An organic radical with 13 nuclei, in a field

An electron spin 1/2 has H = 60 Sᶻ + Σ A S·I (model values, MHz) with 3 × ¹H (I = 1/2, A = 5), 9 × ²H (I = 1, A = 3) and 1 × ¹³C (I = 1/2, A = −60). Bound the lowest energy E at M = Sᶻ + Σ Iᶻ = −9/2, 1/2 and 11/2.

Bounds are rounded outwards (lower ones down, upper ones up), and the pieces' minima and the coefficients in Hψ/ψ are rounded down. Gains and percentages come from the printed bounds.

A star of bonds has no sign problem, so by Perron–Frobenius each group's total spin K is maximal in the lowest state, K = (3/2, 9, 1/2). Give each a piece A S·K + βSᶻ − μm, with m = Sᶻ + Kᶻ. These sum to H − μM if Σβ = 60 + 2μ, and then E ≥ μM + the sum of their minima. Their lower Breit–Rabi levels are −A/4 − μm − ½√(A²(K+½)² + 2Aβm + β²), or AK/2 ± β/2 − μm in the stretched states m = ±(K+½). With μ = 0, β = (32, 28, 0) gives E ≥ −20.250 − 28.247 − 15.000 = −63.497 at every M.

Barta's bound is E ≥ min Hψ/ψ for any ψ > 0, with the off-diagonal elements made negative. View a group as 2K qubits with n up, and take ψ = Π zⁿ. To the diagonal energy, flip-flops add −Σ|A|z(2K − n)/2 with the electron up, and −Σ|A|n/(2z) with it down.

M = −9/2. The basis state Sᶻ = −1/2, Kᶻ = (3/2, −5, −1/2) gives E ≤ −(60 + 5×3/2 − 3×5 + 60×1/2)/2 = −41.25. With μ = −1.76 the minima are:
  A = 5, β = 12.5, at m = 0: −1.25 − ½√(10² + 12.5²) ≥ −9.254
  A = 3, β = 47.4, at m = −11/2: −0.75 − 9.68 − ½√(28.5² − 1564.2 + 47.4²) ≥ −29.762
  A = −60, β = −3.42, at m = −1 (stretched): −15 + 1.71 − 1.76 ≥ −15.050
So E ≥ −9.254 − 29.762 − 15.050 + 7.92 = −46.146. With z = (2.9, 1.6, 1), Hψ/ψ is at least:
  electron up, Σn = 6: −67.2 + 9.75n₁ + 3.9n₂, least at (0, 5, 1): −47.7
  electron down, Σn = 7: −27.75 − 3.363n₁ − 2.438n₂, least at (3, 4, 0): −47.591
So E ≥ −47.7 by Barta. Diagonalizing 16 states certifies [−45.1295, −45.1294], with ⟨Kᶻ⟩ ≈ (0.57, −4.22, −0.43).

M = 1/2. The basis state Sᶻ = −1/2, Kᶻ = (3/2, 0, −1/2) gives E ≤ −(60 + 5×3/2 + 60×1/2)/2 = −48.75. With μ = −1.3 the minima are:
  A = 5, β = 10.5, at m = 1: −1.25 + 1.3 − ½√(10² + 105 + 10.5²) ≥ −8.828
  A = 3, β = 49.4, at m = −1/2: −0.75 − 0.65 − ½√(28.5² − 148.2 + 49.4²) ≥ −29.259
  A = −60, β = −2.5, at m = −1 (stretched): −15 + 1.25 − 1.3 ≥ −15.050
So E ≥ −8.828 − 29.259 − 15.050 − 0.65 = −53.787. With z = (3.3, 3.5, 1), Hψ/ψ is at least:
  electron up, Σn = 11: −121.5 + 10.75n₁ + 6.75n₂, least at (0, 10, 1): −54
  electron down, Σn = 12: −27.75 − 3.258n₁ − 1.929n₂, least at (3, 9, 0): −54.885
So E ≥ −54.885 by Barta. Diagonalizing 16 states certifies [−52.5485, −52.5484], with ⟨Kᶻ⟩ ≈ (0.99, 0.39, −0.45).

M = 11/2. The basis state Sᶻ = −1/2, Kᶻ = (3/2, 5, −1/2) gives E ≤ −(60 + 5×3/2 + 3×5 + 60×1/2)/2 = −56.25. With μ = −1.04 the minima are:
  A = 5, β = 15, at m = 1: −1.25 + 1.04 − ½√(10² + 150 + 15²) ≥ −11.108
  A = 3, β = 44.92, at m = 11/2: −0.75 + 5.72 − ½√(28.5² + 1482.36 + 44.92²) ≥ −27.865
  A = −60, β = −2, at m = −1 (stretched): −15 + 1 − 1.04 ≥ −15.040
So E ≥ −11.108 − 27.865 − 15.040 − 5.72 = −59.733. With z = (5.1, 9.2, 1), Hψ/ψ is at least:
  electron up, Σn = 16: −288.9 + 15.25n₁ + 15.3n₂, least at (3, 12, 1): −59.55
  electron down, Σn = 17: −27.75 − 2.991n₁ − 1.664n₂, least at (3, 14, 0): −60.019
So E ≥ −60.019 by Barta. Diagonalizing 16 states certifies [−58.6165, −58.6164], with ⟨Kᶻ⟩ ≈ (1.30, 5.15, −0.47).

Each bound's distance from the upper end of E's enclosure, relative to that end's gain below the basis state. The last two bounds optimize a log ψ that is quadratic in the n's:
M | gain | pieces | Barta | quadratic, lower | quadratic, upper
−9/2 | 3.8794 | 26% | 66% | −45.229 (2.6%) | −45.1284 (0.026%)
1/2 | 3.7984 | 33% | 62% | −52.67 (3.2%) | −52.5475 (0.024%)
11/2 | 2.3664 | 47% | 59% | −58.691 (3.2%) | −58.6152 (0.051%)